Li²⁺ in a spherical cavity with a Robin wall: Temple and Lehmann bounds

In atomic units, H = −½∇² − 3/r acts in the 3D continuum region r < 2, with ∂ψ/∂r = −0.25ψ at r = 2. Enclose E, the lowest level with ℓ = 0. Levels are counted within that sector.

Bounds, including intermediate ones, are rounded outwards (lower ones down, upper ones up). Gaps and percentages come from the printed numbers.

If E < ρ ≤ E₂, the second level, then (H − E)(H − ρ) ≥ 0. That gives Temple's E ≥ ⟨H⟩ − variance/(ρ − ⟨H⟩) whenever ⟨H⟩ < ρ. A polynomial with one node whose local energy Hψ/ψ is proved to exceed −1.42 shows that E₂ does too. Rounding down, take ρ = −1.5.

Put r = 2x and write the radial function as f(x). On 0 < x < 1,
  Hf = [−x f″ − 2f′ − 12f]/(8x).
The measure is x² dx, and f needs f′(1) = −½f(1). The first four basis functions are
  f₁ = 3 − x,  Hf₁ = −(17/4)/x + 3/2
  f₂ = 5x − 3x²,  Hf₂ = −(5/4)/x − 21/4 + (9/2)x
  f₃ = 7x² − 5x³,  Hf₃ = −21/4 − 3x + (15/2)x²
  f₄ = 9x³ − 7x⁴,  Hf₄ = −(27/2)x + 4x² + (21/2)x³
i, j | ⟨fᵢ, fⱼ⟩ | ⟨fᵢ, Hfⱼ⟩ | ⟨Hfᵢ, Hfⱼ⟩
1, 1 | 17/10 | −23/6 | 199/16
1, 2 | 29/20 | −701/240 | 263/32
2, 2 | 9/7 | −277/120 | 29/5
1, 3 | 131/105 | −187/80 | 95/16
2, 3 | 191/168 | −1051/560 | 713/160
3, 3 | 37/36 | −851/560 | 2043/560
1, 4 | 61/56 | −233/120 | 377/80
2, 4 | 85/84 | −527/336 | 589/160
3, 4 | 67/72 | −421/336 | 223/70
4, 4 | 47/55 | −5069/5040 | 209/70

Alone, f₁ has ⟨H⟩ = −115/51 ≈ −2.255 and variance 2.232. Subtracting 2.232/0.755 ≈ 2.96 gives E ≥ −5.22.
The 2×2 secular equation 3728ε² + 17128ε + 14217 = 0 has roots −3.5070 and −1.0874 (rounded up), so E ≤ −3.5070. Lehmann's vector, which maximizes the Temple bound, is near
  f = 4f₁ + f₂ = 12 + x − 3x²,
  Hf = −(73/4)/x + 3/4 + (9/2)x,
with ⟨H⟩ = −73087/33672 ≈ −2.1706 and variance 2.0380. Subtracting 2.0380/0.6706 ≈ 3.039 gives E ≥ −5.21.
The 3×3 secular equation 21088ε³ + 60704ε² − 196224ε − 328671 = 0 has roots −4.2095, −1.3705 and 2.7015 (rounded up), so E ≤ −4.2095. Lehmann's vector is near
  f = 2f₂ − f₃ = 10x − 13x² + 5x³,
  Hf = −(5/2)/x − 21/4 + 12x − (15/2)x²,
with ⟨H⟩ = −16359/8180 ≈ −1.9999 and variance 1.5600. Subtracting 1.5600/0.4999 ≈ 3.121 gives E ≥ −5.13.
The 4×4 secular equation 23568ε⁴ − 153920ε³ − 997032ε² + 1518516ε + 3616569 = 0 has roots −4.4611, −1.4156, 2.4369 and 9.9709 (rounded up), so E ≤ −4.4611. Lehmann's vector is near
  f = 2f₁ − 3f₂ + 4f₃ − 2f₄ = 6 − 17x + 37x² − 38x³ + 14x⁴,
  Hf = −(19/4)/x − 9/4 + (3/2)x + 22x² − 21x³,
with ⟨H⟩ = −138413/56824 ≈ −2.436 and variance 2.454. Subtracting 2.454/0.936 ≈ 2.62 gives E ≥ −5.06.

More polynomials close the gap, which is given relative to Δ = E₂ − E ≈ 3.09:
functions | Ritz upper | Temple with Ritz's vector | Lehmann lower | gap/Δ | seconds
1 | −2.2 | −5.3 | −5.3 | 1.0 | 0.001
2 | −3.5 | −7.7 | −5.3 | 0.58 | 0.002
3 | −4.20 | −7.03 | −5.12 | 0.30 | 0.003
4 | −4.46 | −5.37 | −5.01 | 0.18 | 0.004
6 | −4.5080 | −4.5226 | −4.5164 | 0.0027 | 0.006
8 | −4.508311 | −4.508359 | −4.508333 | 7.1e-6 | 0.01
11 | −4.50831189539 | −4.50831189661 | −4.50831189584 | 1.5e-10 | 0.01

At ρ = −1.5, raising the lower bound from −5.01 to −4.50831189584 closes 91% of the 4-function gap.

Local-energy bounds on the same level with ∂ψ/∂r = −σψ at r = 2:
σ | lower | upper
0 | −4.5103 | −4.5102
0.5 | −4.5068 | −4.5067
5 | −4.4982 | −4.4981
∞ (ψ = 0) | −4.4935 | −4.4934